Free energy of the spin-½ Heisenberg antiferromagnet on the medial martini lattice with two types of bond at T = 8

The infinite medial martini lattice has sites A to F in each cell (x,y). With a bare letter meaning cell 0, the bonds of type 1 are the translates of A–B, A–C, B–C, B–D, B–E, C–D, C–F, D–E and D–F; those of type 2 are the translates of A–E(1,−1), A–F(0,−1) and E–F(−1,0). Each site has Pauli matrices σ = (X, Y, Z), and H is the sum of σᵢ·σⱼ over bonds of type 1 and 2 σᵢ·σⱼ over bonds of type 2. Bound f = −T ln tr e^(−H/T) per site.

Bounds are rounded outwards (lower ones down, upper ones up). Gaps and their scale Δ come from the printed numbers, and Δ is rounded up.

Cover the lattice with copies of a tile of N sites. The product of their Gibbs states gives Nf ≤ −T ln tr e^(−H_tile/T) + ⟨cut bonds⟩ (Gibbs–Bogoliubov). For a lower bound, put bonds related by H's symmetries in one class, and divide each coupling in the tile by the share of its class that the tiles keep. H is then the mean of that tiling's symmetric images, and as f is concave in H, Nf is at least the scaled tile's free energy.

The tile 1 = B, 2 = C, 3 = D, 4 = F, 5 = E(1,0), 6 = A(0,1) has these levels.
total spin 0: −13, −9 (×2), −1 − 4√3, −1 + 4√3
total spin 1: the characteristic polynomial has the factor E⁴ + 4E³ − 74E² − 92E + 241, and the levels are −10.162, −9 (×3), −5, −2.448, 1.331, 3, 7.279
total spin 2: the characteristic polynomial has the factor E³ − 9E² − 21E + 181, and the levels are −4.518, −1, 3, 4.389, 9.128
total spin 3: 11
With them unrounded, the trace is e^(13/8) + 3e^(1.27) + 11e^(9/8) + e^(0.99) + 3e^(5/8) + … ≈ 92.457, and the cut bonds average zero, so f ≤ −6.0356. Scaling 2–4, 3–4 by 3 makes the trace e^(21/8) + 3e^(1.99) + 3e^(1.96) + 5e^(1.33) + 9e^(9/8) + … ≈ 131.97, so f ≥ −6.5101.

These are the bounds from the tiles found to keep the most squared coupling, with times that leave out that search.
N | bonds kept | f ≥ | f ≤ | time
6 | 8 of 12 | −6.5101 | −6.0356 | 0.04 s
12 | 18 of 24 | −6.3227 | −6.0627 | 3 s

Now order the sites by y, then x, then letter. Give each a shield, a few earlier sites, and let h be its bonds to earlier sites. By strong subadditivity, f is at least the mean over sites of ⟨h⟩ − T[S(site and shield) − S(shield)]. Each term alone is at least −T ln λmax(R), where R is e^(−h/T) traced over the site.
A has the earlier neighbours E(1,−1), F(0,−1), and R has eigenvalues 2.000, 2.621 (×3). Its shield then grows by F(−1,0), E(2,−1), F(1,−1).
B has the earlier neighbour A, and R = 2.051. Its shield then grows by F(−1,0), E(2,−1), F(1,−1), E(−1,0).
C has the earlier neighbours B, A, and R has eigenvalues 2.000, 2.138 (×3). Its shield then grows by F(−1,0), E(2,−1), F(1,−1).
D has the earlier neighbours C, B, and R has eigenvalues 2.000, 2.138 (×3). Its shield then grows by F(−1,0), E(2,−1), F(1,−1).
E has the earlier neighbours D, B, F(−1,0), and R has eigenvalues 2.076 (×2), 2.227 (×2), 2.520 (×4). Its shield then grows by E(−1,0), F(−2,0).
F has the earlier neighbours D, C, and R has eigenvalues 2.000, 2.138 (×3). Its shield then grows by E(2,−1), F(1,−1), E(3,−1).
So −(4/3) ln(2.621 × 2.051 × 2.138 × 2.138 × 2.520 × 2.138) gives f ≥ −6.52. The Markov entropy decomposition instead minimizes that mean over density matrices that agree wherever their images under H's symmetries overlap, with shields grown to k sites. Its gap to the best tiling's f ≤ −6.0627 is given relative to Δ = 0.612, the most that the best lower bound lets f lie below −T ln 2.
k | unknown averages | f ≥ | gap/Δ | time
1 | 9 | −6.1900 | 21% | 0.3 s
2 | 10 | −6.1786 | 19% | 0.2 s
3 | 36 | −6.1568 | 15% | 0.4 s
4 | 128 | −6.1568 | 15% | 0.9 s
5 | 513 | −6.1568 | 15% | 4 s

These are some uncertified averages in the density matrices that attain those bounds, with a dash where none of them holds the sites.
average | k = 1 | k = 2 | k = 5
⟨XX⟩ on A, B | −0.136 | −0.133 | −0.120
⟨XX⟩ on B, C | −0.102 | −0.104 | −0.105
⟨XX⟩ on A, E(1,−1) | −0.215 | −0.213 | −0.211
⟨ZZ⟩ on B, F(−1,0) | 0.222 | 0.045 | 0.021
⟨ZZ⟩ on A, F(−1,0) | – | −0.233 | −0.001
⟨ZZ⟩ on D, F(−1,0) | 0.222 | 0.298 | 0.021

For comparison, the high-temperature series −T ln 2 − (21/4)T⁻¹ + (1/2)T⁻² + (243/8)T⁻³ is no bound. It is set beside the bounds on f here.
T | k = 4 ≥ | tiles ≤ | series
32 | −22.344 | −22.320 | −22.343
16 | −11.412 | −11.364 | −11.409
8 | −6.157 | −6.062 | −6.134
4 | −3.838 | −3.646 | −3.579
2 | −2.978 | −2.637 | −0.089